Carrying a lower bound's operators from one geometry to the next: two O–O σ bonds and two lone pairs of trioxidane with its O1–O2 and O2–O3 bonds stretched to 1.80 Å

Trioxidane (H₂O₃, SMILES OOO, with its heavy atoms numbered from the left), with its O1–O2 and O2–O3 bonds stretched from 1.39 to 1.80 Å. We keep 8 electrons in 6 atom-centred combinations of RHF/6-31G orbitals, and freeze the other 18. They are 1 = p(O1→O2), 2 = p(O2→O1), 3 = p(O2→O3), 4 = p(O3→O2), 5 = p(O1), 6 = p(O3).

Let a_p and b_p remove an up and a down electron from orbital p, and E_pq = a_p†a_q + b_p†b_q. Then H = Σ h_pq E_pq + ½ Σ (pq|rs) (E_pq E_rs − δ_qr E_ps) is defined by these rounded integrals, with h_pq = h_qp and (pq|rs) = (qp|rs) = (rs|pq). Any others are set to zero. That can drop small repulsion integrals, apart from their mean field, which we add to h. With that and the rounding, this H is only a model of the active space. Energies are in millihartree.
h11 = −3289, h22 = −3254, h33 = −3254, h44 = −3289, h55 = −3146, h66 = −3146, h12 = −117, h13 = −11, h15 = 15, h23 = −72, h24 = −11, h25 = 6, h26 = −22, h34 = −117, h35 = 22, h36 = −6, h46 = −15, h56 = −1
(11|11) = 826, (11|22) = 359, (11|33) = 307, (11|44) = 194, (11|55) = 724, (11|66) = 185, (22|22) = 842, (22|33) = 744, (22|44) = 307, (22|55) = 310, (22|66) = 275, (33|33) = 842, (33|44) = 359, (33|55) = 275, (33|66) = 310, (44|44) = 826, (44|55) = 185, (44|66) = 724, (55|55) = 793, (55|66) = 179, (66|66) = 793
(12|12) = 7, (15|15) = 44, (23|23) = 50, (34|34) = 7, (46|46) = 44
(11|12) = −10, (11|13) = −2, (11|14) = −3, (11|23) = 5, (11|24) = 5, (11|35) = 3, (11|36) = 3, (11|46) = 5, (11|56) = 2, (22|12) = −9, (22|13) = 4, (22|23) = 6, (22|24) = 5, (22|26) = −7, (22|34) = −13, (22|35) = 4, (33|12) = −13, (33|13) = 5, (33|23) = 6, (33|24) = 4, (33|26) = −4, (33|34) = −9, (33|35) = 7, (44|13) = 5, (44|14) = −3, (44|15) = −5, (44|23) = 5, (44|24) = −2, (44|25) = −3, (44|26) = −3, (44|34) = −10, (44|56) = 2, (55|12) = −12, (55|13) = −2, (55|14) = −2, (55|23) = 4, (55|24) = 4, (55|35) = 6, (55|36) = 3, (55|46) = 5, (55|56) = 2, (66|13) = 4, (66|14) = −2, (66|15) = −5, (66|23) = 4, (66|24) = −2, (66|25) = −3, (66|26) = −6, (66|34) = −12, (66|56) = 2
(12|23) = 2, (12|35) = −2, (15|23) = −4, (23|34) = 2, (23|46) = 4, (26|34) = 2

E₀ is the lowest energy of this finite-basis H for 8 electrons with total spin 0. ⟨H⟩ is linear in the moments γ_pq = ⟨E_pq⟩ and Γ(pq|rs) = ⟨E_pq E_rs⟩ − δ_qr γ_ps, the spin-free one- and two-electron reduced density matrices (RDMs). As H is real, we can take the state to be real, with γ_pq = γ_qp and Γ(pq|rs) = Γ(rs|pq) = Γ(qp|sr). Minimizing ⟨H⟩ over all values of the moments that meet a chosen set of necessary conditions is a semidefinite program, and gives a lower bound (the variational 2-RDM method, or bootstrap).

Our operators are the excitations E_pq, the triplet excitations M_pq = √6 b_p†a_q, the singlet pairs S_pq = b_q a_p + b_p a_q, the triplet pairs T_pq = √6 a_q a_p, the hole pairs S† and T†, and c_p = √2 a_p and c†. The square roots only clear fractions. Averaging a state over all directions of its spin leaves γ and Γ unchanged, so we always do so, for trial states too. Then γ and Γ determine the averages of our operators' products.

The N-representability conditions that we impose are:
- Sum rules, two for the number of electrons and one for the total spin: Σ γ_pp = 8, Σ_r Γ(pq|rr) = 7γ_pq and Σ_r Γ(pr|rq) = −2γ_pq.
- Box bounds: 0 ≤ γ_pp ≤ 2, 0 ≤ Γ(pp|qq) ≤ 4, and any other γ is within ±1 and Γ within ±2.
- ⟨A†A⟩ ≥ 0 for each single operator A above.
- The square O†O has ⟨O†O⟩ ≥ 0 for every real combination O of the operators in a chosen basis, so that their moment matrix ⟨A†B⟩ is positive semidefinite. It has a block for each type of operator, and the constant 1 counts as type E. Complete blocks give the P (S, T), Q (S†, T†) and G (E, M) conditions.

This H is small enough to diagonalize, so we do that first. To make a trial state, we take the main kets of the exact lowest state, and optimize and round their amplitudes. This trial state, which we don't normalize, gives an upper bound. In its kets, pq creates the singlet pair a_p†b_q† + a_q†b_p†, and pp creates a_p†b_p†.
ψ = 50|12 34 55 66⟩ + 26|12 33 55 66⟩ + 26|22 34 55 66⟩ + 23|11 34 55 66⟩ + 23|12 44 55 66⟩ + 16|11 33 55 66⟩ + 16|22 44 55 66⟩ + 12|22 33 55 66⟩ + 8|11 44 55 66⟩ + 7|11 33 45 66⟩ − 7|16 22 44 55⟩ + 6|14 23 55 66⟩ + 5|12 33 45 66⟩ − 5|16 22 34 55⟩ + 3|11 26 44 55⟩ − 3|11 35 44 66⟩ − 3|14 22 55 66⟩ − 3|14 33 55 66⟩ + 2|11 26 34 55⟩ − 2|12 35 44 66⟩ − |16 22 33 55⟩ + |22 33 45 66⟩
Its energy is U ≈ −15571.838, and its correlation energy, counted from the determinant of its most occupied natural orbitals, is 162. The orbitals hold 0.98, 1.03, 1.03, 0.98, 1.98 and 1.98 electrons, each rounded separately. By the gap we mean U minus the lower bound, and by a gain or loss a rise or fall of the lower bound. We also solve with complete blocks beforehand, and use that bound and E₀ to judge our progress and decide when to stop.

We start from 36 operators, and add 36 by a quick search that, after each solve, takes the candidate with the highest estimated gain per operator. That gives this basis:
Complete blocks: S, T, c†
Block E: E11, E12, E13, E21, E22, E23, E24, E32, E33, E34, E42, E43, E44, E51, E52, E55, E63, E64, E66
Block M: M11, M21
Block S†: S11†, S12†, S22†, S23†, S33†, S34†, S44†, S55†, S66†
The bound is then −15653.1.

At each step we look for single operators or small groups that would rule out the current minimizer, and shortlist them, mainly by cheap estimates that use ψ. We try each candidate by solving again, and keep the one that raises the bound most per operator. Those that we show or work through are picked afterwards: the winner, and a sample that favours large gains and violations. Choices are made before rounding, and ties or very near ties are broken arbitrarily. Gains, losses and computed bounds follow from the rounded gaps, so a very small gain or loss shows as zero. Moments, matrix entries, weights and other diagnostics are each rounded from unrounded values, so they can disagree in the last digits, or show as zero when small. Numbers are computed in floating point unless they are called proved. Proved bounds are rounded outwards, and the windows between them come from the printed numbers, as do percentages. By the minimizer we mean the optimal moments, taken near their analytic centre if they aren't unique.

In tables, O combines the new operators, and perhaps some already in the basis, so that its square has a negative average at the minimizer.

Steps 1 to 5, showing only what we keep:
step | gap | add | O | ⟨O†O⟩ | in ψ | gain
1 | 81.3 | E62 | E62 − 0.7 E66 + 0.6 E55 | −1.3 | 0.03 | 5.6
2 | 75.7 | E26 | E22 − 0.8 E66 − 0.7 E26 + 0.5 E11 | −0.45 | 0.35 | 10.7
3 | 65.0 | E65 | E65 − 0.8 E33 + 0.6 E66 | −2.2 | 0.30 | 4.9
4 | 60.1 | E53 | E53 + 0.8 E55 − 0.6 E66 | −1.2 | 0.11 | 4.3
5 | 55.8 | E35 | E33 − 0.9 E55 + 0.7 E35 + 0.7 E44 | −0.45 | 0.30 | 6.7

The dual solution is a certificate: it writes ⟨H⟩ as the bound plus nonnegative terms, such as weighted squares. A term's slack is its value in ψ, so the slacks add up to the gap and show where the bound, or ψ, falls short. In a tight certificate, an operator's square can therefore have a large weight only if the operator nearly annihilates ψ. A certificate's split into squares isn't unique, so squares that we quote in different places can come from different splits. If a square averages to −v at the minimizer, forcing it up to zero should raise the bound by about kv²/2, where k is its stiffness. A new operator often gains more than that, since it allows other squares too. One extra solve gives the stiffness of every square: 1/k = gᵀ(∇²Φ)⁻¹g, where g is the gradient of that average with respect to the independent moments, and Φ = −μ Σ log det is the interior-point solver's barrier, summed over the blocks and scalar inequalities, at the central path's point with μ = gap/200.

Step 6. The gap is 49.1. We try 31 candidates, and show 7.
Slack in each block or other part of the certificate, leaving out any that rounds to zero: single operators 2.1, E 25.4, M 0.2, S 10.7, S† 3.8, T 3.1, c† 3.8.
The off-diagonal moments that lower the minimizer's energy most, relative to ψ, are γ23 = 0.12 (0.03 in ψ; coefficient −144 in ⟨H⟩, counting every term with this moment), γ35 = −0.33 (−0.10 in ψ; coefficient 44 in ⟨H⟩), γ26 = 0.32 (0.10 in ψ; coefficient −44 in ⟨H⟩) and Γ(23|32) = −0.72 (−0.62 in ψ; coefficient 50 in ⟨H⟩).
add | lowest eigenvector of the enlarged matrix | eigenvalue −v | eigenvector's square in ψ | k | kv²/2 | gain
E14 | 0.7 E14 + 0.4 E33 + 0.3 E24 − 0.3 E55 + … | −0.67 | 0.18 | 7.5 | 1.7 | 2.5
E15 | 0.6 E15 + 0.6 E64 + 0.5 E63 + 0.1 E24 + … | −1.3 | 0.41 | 0.65 | 0.5 | 2.1
E31 | 0.6 E31 + 0.5 E52 − 0.2 E34 − 0.2 E65 + … | −0.34 | 0.19 | 16 | 0.9 | 3.5
E41 | 0.7 E41 − 0.4 E66 + 0.4 E33 + 0.3 E22 + … | −0.67 | 0.27 | 5.9 | 1.3 | 2.7
M51 | 0.7 M21 + 0.5 M11 + 0.5 M51 | −0.33 | 0.078 | 11 | 0.6 | 1.2
S13† | 0.6 S23† + 0.6 S13† + 0.4 S33† + 0.3 S34† + … | −0.17 | 0.060 | 41 | 0.6 | 2.2
T13†, T34† | 0.9 T34† − 0.5 T13† | −0.56 | 0.38 | 7.1 | 1.1 | 2.6
We keep E31, which moves an electron from p(O1→O2) to p(O2→O3). To see why E32 and E31 go together, note that E32|22 34 55 66⟩ = E31|12 34 55 66⟩. These kets have amplitudes 26 and 50 in ψ, so they cancel in E32 − 0.52 E31. Its square averages to 0.17 in ψ, against 0.41 for E32 alone. The new certificate has E31 in the square of E33 + 0.91 E22 − 0.86 E23 − 0.67 E32 + 0.5 E31 + …, with weight 12.

Step 7. The gap is 45.6. We try 31 candidates, and show 7.
Terms with most slack, taking at most one from each block: the square of E22 + 0.94 E33 − 0.49 E66 − 0.4 E55 + … with weight 72 has 8; the square of S23 + 0.3 S25 − 0.27 S33 − 0.26 S36 + … with weight 20 has 5.
add | eigenvector | −v | in ψ | k | kv²/2 | gain
E14 | 0.7 E14 + 0.3 E33 + 0.3 E24 − 0.3 E66 + … | −0.51 | 0.14 | 7.8 | 1.0 | 2.2
E16 | 0.6 E16 + 0.4 E42 + 0.3 E32 + 0.3 E26 + … | −1.1 | 0.24 | 1.9 | 1.1 | 1.1
E41 | 0.7 E41 − 0.4 E66 + 0.3 E22 + 0.3 E65 + … | −0.58 | 0.15 | 5.4 | 0.9 | 2.0
E46 | 0.6 E51 + 0.6 E46 + 0.3 E52 − 0.2 E65 + … | −0.71 | 0.38 | 0.80 | 0.2 | 2.0
M12 | 0.6 M21 + 0.6 M11 − 0.5 M12 | −0.19 | 0.040 | 100 | 1.8 | 1.6
S36† | 0.7 S36† + 0.4 S11† + 0.3 S12† − 0.3 S55† + … | −0.81 | 0.003 | 1.7 | 0.6 | 1.6
T13†, T34† | 0.9 T34† − 0.4 T13† | −0.23 | 0.24 | 20 | 0.5 | 1.6
We keep E14, which moves an electron from p(O3→O2) to p(O1→O2). Note that E14|22 34 55 66⟩ = −E24|12 34 55 66⟩. These kets have amplitudes 26 and 50 in ψ, so they cancel in E14 + 0.52 E24. Its square averages to 0.15 in ψ, against 0.41 for E14 alone. The new certificate has E14 in the square of E11 − 0.99 E33 − 0.96 E22 − 0.6 E14 − 0.53 E24 + …, with weight 5.1.

Steps 8 to 23, showing only what we keep:
step | gap | add | O | ⟨O†O⟩ | in ψ | gain
8 | 43.4 | E41 | E52 − 0.7 E41 | −0.39 | 0.23 | 2.8
9 | 40.6 | E54 | E54 + 0.7 E52 + 0.6 E14 − 0.3 E34 | −0.92 | 0.22 | 2.7
10 | 37.9 | E61 | E61 + 0.7 E65 + 0.6 E23 | −1.0 | 0.19 | 2.5
11 | 35.4 | E56 | E52 + 0.9 E56 | −0.52 | 0.017 | 2.6
12 | 32.8 | E46 | E52 + 0.9 E51 + 0.9 E56 + 0.7 E46 − 0.6 E31 | −0.45 | 0.48 | 1.7
13 | 31.1 | E15 | E65 − 0.8 E24 − 0.8 E64 + 0.6 E23 − 0.5 E15 | −0.13 | 0.24 | 1.7
14 | 29.42 | E45 | E63 + 0.5 E35 + 0.5 E45 + 0.4 E62 − 0.2 E13 | −0.14 | 0.11 | 0.98
15 | 28.44 | M12, M34 | M21 + 0.8 M11 − 0.7 M12 + 0.6 M34 | −0.59 | 0.20 | 2.10
16 | 26.34 | E25 | E65 + 0.9 E25 + 0.9 E61 + 0.5 E15 | −0.31 | 0.25 | 1.21
17 | 25.13 | E16 | E44 − 0.9 E33 − 0.8 E26 − 0.7 E16 − 0.6 E43 + 0.5 E34 | −0.24 | 0.24 | 0.73
18 | 24.40 | E36 | E56 − 0.7 E36 + 0.4 E32 + 0.4 E42 − 0.4 E46 | −0.11 | 0.15 | 0.87
19 | 23.53 | M33, M43 | M43 + 0.8 M33 − 0.6 M34 | −0.25 | 0.067 | 1.71
20 | 21.82 | M62 | M43 + M62 + 0.8 M33 − 0.6 M34 | −0.29 | 0.051 | 0.50
21 | 21.32 | S14†, S15†, S46† | S23† + S46† − 0.9 S14† − 0.7 S15† | −0.22 | 0.19 | 1.30
22 | 20.02 | M16 | M11 − M12 + M21 + 0.2 M16 | −0.081 | 0.11 | 0.45
23 | 19.57 | S13† | S15† − 0.7 S23† − 0.5 S13† − 0.5 S33† − 0.2 S34† | −0.041 | 0.044 | 0.32

With 27 operators added, the gap is 19.25. We stop here, and accept this gap against the 10.93 that complete blocks would leave. We try removing each operator in turn, and drop 31 that add little. We keep these, with a gap of 20.76:
Block E: all but the constant
Block M: M11, M12, M16, M21, M33, M34, M43, M62
Block S: S11, S12, S13, S22, S23, S24, S26, S33, S34, S35, S44
Block S†: all but S16†, S24†, S25†, S26†, S35†, S36†, S45† and S56†

The sum-of-squares certificate for the conditions that we chose, rounded to rational numbers and verified in exact arithmetic, proves E₀ ≥ −15592.61. These are some of its main squares:
weight | operator | slack
193 | E11 + 0.73 E55 − 0.66 E44 − 0.55 E66 + … | 1.7
151 | E22 + 0.82 E33 − 0.71 E44 − 0.6 E66 + … | 2.1
42 | E33 − 0.38 E44 + 0.36 E43 − 0.34 E34 + … | 1.0
6.4 | M21 + 0.99 M11 − 0.86 M12 + 0.16 M16 + … | 0.4
Note that E11|12 34 55 66⟩ = 0.5 E66|12 34 55 66⟩. So this ket of ψ is annihilated by E11 − 0.5 E66. Its square averages to 0.23 in ψ, against 1.2 for E11 alone.
Note that E22|12 34 55 66⟩ = 0.5 E66|12 34 55 66⟩. So this ket of ψ is annihilated by E22 − 0.5 E66. Its square averages to 0.25 in ψ, against 1.3 for E22 alone.
Note that E33|12 33 55 66⟩ = E34|12 34 55 66⟩. These kets have amplitudes 26 and 50 in ψ, so they cancel in E33 − 0.52 E34. Its square averages to 0.48 in ψ, against 1.3 for E33 alone.

With the trial state, we have proved −15592.61 ≤ E₀ ≤ −15571.83, a window of 20.78, or 13% of ψ's correlation energy. Our earlier diagonalization gave E₀ ≈ −15574.62, so the lower bound is off by 17.99 and the upper by 2.79.

The next geometry: two O–O σ bonds and two lone pairs of trioxidane with its O1–O2 and O2–O3 bonds stretched to 2.50 Å. We number each geometry's orbitals to match the last as well as we can, by their names, integrals and mean-field density, and carry each operator over by those numbers. H now has these integrals:
h11 = −2830, h22 = −2640, h33 = −2640, h44 = −2830, h55 = −2808, h66 = −2808, h12 = 8, h13 = 4, h14 = 6, h15 = 5, h23 = −5, h24 = 4, h26 = −1, h34 = 8, h35 = 1, h46 = −5
(11|11) = 770, (11|22) = 242, (11|33) = 220, (11|44) = 135, (11|55) = 704, (11|66) = 131, (22|22) = 774, (22|33) = 695, (22|44) = 220, (22|55) = 221, (22|66) = 204, (33|33) = 774, (33|44) = 242, (33|55) = 204, (33|66) = 221, (44|44) = 770, (44|55) = 131, (44|66) = 704, (55|55) = 796, (55|66) = 129, (66|66) = 796
(12|12) = 4, (15|15) = 39, (23|23) = 39, (34|34) = 4, (46|46) = 39
(11|12) = −14, (11|14) = −2, (11|24) = 2, (11|35) = 2, (11|46) = 2, (22|12) = −13, (22|26) = −2, (22|34) = −13, (33|12) = −13, (33|34) = −13, (33|35) = 2, (44|13) = 2, (44|14) = −2, (44|15) = −2, (44|26) = −2, (44|34) = −14, (55|12) = −14, (55|14) = −2, (55|35) = 3, (55|46) = 2, (66|14) = −2, (66|15) = −2, (66|26) = −3, (66|34) = −14

As before, we first diagonalize H, solve with complete blocks, and make a trial state:
ψ = 50|11 25 36 44⟩ + 48|11 25 34 66⟩ − 48|12 36 44 55⟩ − 28|12 34 55 66⟩ + 25|11 23 44 56⟩ + 23|11 23 45 66⟩ − 23|16 23 44 55⟩ − 12|14 23 55 66⟩ + 6|11 25 33 66⟩ + 6|11 25 44 66⟩ − 6|11 36 44 55⟩ − 6|22 36 44 55⟩ − 5|15 22 34 66⟩ − 4|12 33 55 66⟩ − 4|22 34 55 66⟩ + 3|11 26 33 45⟩ − 3|11 34 55 66⟩ − 3|12 44 55 66⟩ + 3|16 22 35 44⟩ − 2|11 25 33 46⟩ + 2|12 33 46 55⟩ − 2|13 22 45 66⟩ − 2|14 26 33 55⟩ − 2|15 22 36 44⟩
Its energy is U ≈ −13409.345. The orbitals hold 1.60, 1.01, 1.01, 1.60, 1.39 and 1.39 electrons.

With the same 68 operators, the bound is −13423.53 and the gap is 14.18. This is what removing some of them would lose, for the last H and for this one:
operator | loss before | loss now
E34 | 57.3 | 23.6
E36 | 1.45 | 0.38
E54 | 2.04 | 0.15
E55 | 197.9 | 266.2
E56 | 1.20 | 0.05
M12 | 1.18 | 0.05
M62 | 1.19 | 0.83
S34 | 0.89 | 0.03
S15† | 1.70 | 0.57
S44† | 8.15 | 18.9

Step 1. The gap is 14.18. We try 31 candidates, and show 7.
Slack by part: single operators 0.6, E 11.5, M 0.7, S 0.2, S† 1.2.
Terms with most slack: the square of E33 − 0.78 E55 + 0.58 E44 − 0.36 E53 + … with weight 4.6 has 3.2; the square of M43 + 0.52 M62 + 0.23 M33 + 0.13 M12 + … with weight 2.1 has 0.7.
Off the diagonal, the energy is lowered most by Γ(34|44) = 0.25 (0.10 in ψ; coefficient −28 in ⟨H⟩), Γ(11|12) = 0.25 (0.11 in ψ; coefficient −28 in ⟨H⟩) and Γ(34|66) = 0.39 (0.25 in ψ; coefficient −28 in ⟨H⟩).
add | eigenvector | −v | in ψ | k | kv²/2 | gain
M13 | 0.6 M12 − 0.6 M62 − 0.5 M13 + 0.2 M21 + … | −0.20 | 0.35 | 3.9 | 0.08 | 0.06
M13, M53, M66 | 0.6 M53 − 0.4 M12 + 0.4 M66 + 0.3 M62 + … | −1.4 | 0.53 | 1.1 | 1.1 | 1.21
M53 | 0.7 M53 − 0.5 M12 + 0.3 M34 − 0.2 M16 + … | −0.82 | 0.50 | 1.2 | 0.40 | 0.68
M53, M66 | 0.6 M53 − 0.4 M12 + 0.4 M66 + 0.4 M62 + … | −1.2 | 0.68 | 1.0 | 0.72 | 0.87
S25 | 0.5 S25 + 0.4 S13 − 0.4 S33 − 0.3 S35 + … | −0.15 | 0.83 | 5.2 | 0.06 | 0.12
S24† | 0.7 S46† + 0.5 S24† + 0.4 S11† + 0.2 S34† + … | −0.36 | 0.14 | 3.9 | 0.25 | 0.61
S25† | 0.7 S25† + 0.5 S13† + 0.3 S12† + 0.2 S44† + … | −0.49 | 0.32 | 3.7 | 0.44 | 0.38
We keep M53, which moves an electron from p(O2→O3) to p(O1) and flips its spin.

Step 2. The gap is 13.50. We try 29 candidates.
As a check, we then solve for each operator not yet in block M, with these gains: M13 → 0.36; M14 → 0.02; M15 → 0.01; M22 → 0.24; M23 → 0.08; M24 → 0.00; M25 → 0.03; M26 → 0.06; M31 → 0.01; M32 → 0.07; M35 → 0.05; M36 → 0.00; M41 → 0.17; M42 → 0.42; M44 → 0.06; M45 → 0.00; M46 → 0.04; M51 → 0.01; M52 → 0.28; M54 → 0.07; M55 → 0.14; M56 → 0.00; M61 → 0.06; M63 → 0.07; M64 → 0.03; M65 → 0.00; M66 → 0.19.
And for each not yet in block S: S14 → 0.00; S15 → 0.00; S16 → 0.00; S25 → 0.03; S36 → 0.03; S45 → 0.00; S46 → 0.00; S55 → 0.00; S56 → 0.01; S66 → 0.00.
And for each not yet in block S†: S16† → 0.14; S24† → 0.55; S25† → 0.12; S26† → 0.27; S35† → 0.21; S36† → 0.19; S45† → 0.14; S56† → 0.12.
The best of these is also the best of our candidates. We keep S24†, which puts a singlet pair into p(O2→O1) and p(O3→O2). The new certificate has S24† in the square of S23† − 0.3 S22† + 0.22 S33† + 0.15 S24† − 0.1 S44† + …, with weight 13, and its cross terms with S24† supply 3.1 of the coefficient 8 of γ24 in ⟨H⟩.

With 2 operators added, the gap is 12.95. We stop here, and accept this gap against the 7.59 that complete blocks would leave. We try removing each operator in turn, and drop 19 that add little. We keep these, with a gap of 13.97:
Block E: all but the constant, E16, E45 and E56
Block M: M12, M43, M53, M62
Block S†: all but S16†, S25†, S26†, S35†, S36†, S45† and S56†

The sum-of-squares certificate for the conditions that we chose, rounded to rational numbers and verified in exact arithmetic, proves E₀ ≥ −13423.32. These are some of its main squares:
weight | operator | slack
186 | E22 + 0.91 E33 − 0.36 E44 − 0.36 E66 + … | 1.4
147 | E11 − 0.95 E44 + 0.93 E55 − 0.9 E66 + … | 1.2
30 | E33 − 0.42 E66 − 0.34 E44 − 0.19 E34 + … | 1.4
10 | E23 − 0.24 E24 + 0.13 E64 + 0.11 E25 + … | 0.8
The sum E44 + E66 counts the electrons in p(O3→O2) and p(O3) together, and that number fluctuates much less than its parts: its variance is 0.013 in ψ, against 0.25 for E44 alone.

With the trial state, we have proved −13423.32 ≤ E₀ ≤ −13409.34, a window of 13.98. Our earlier diagonalization gave E₀ ≈ −13410.32, so the lower bound is off by 13.00 and the upper by 0.98.

Here is a summary, with the gap that each H has if we give it the final basis, or complete blocks:
O1–O2 in Å | gap at first | added | dropped | kept | gap then | with the final basis | with complete blocks
1.8 | 81.3 | 27 | 31 | 68 | 20.76 | 38.1 | 10.93
2.5 | 14.18 | 2 | 19 | 51 | 13.97 | 13.97 | 7.59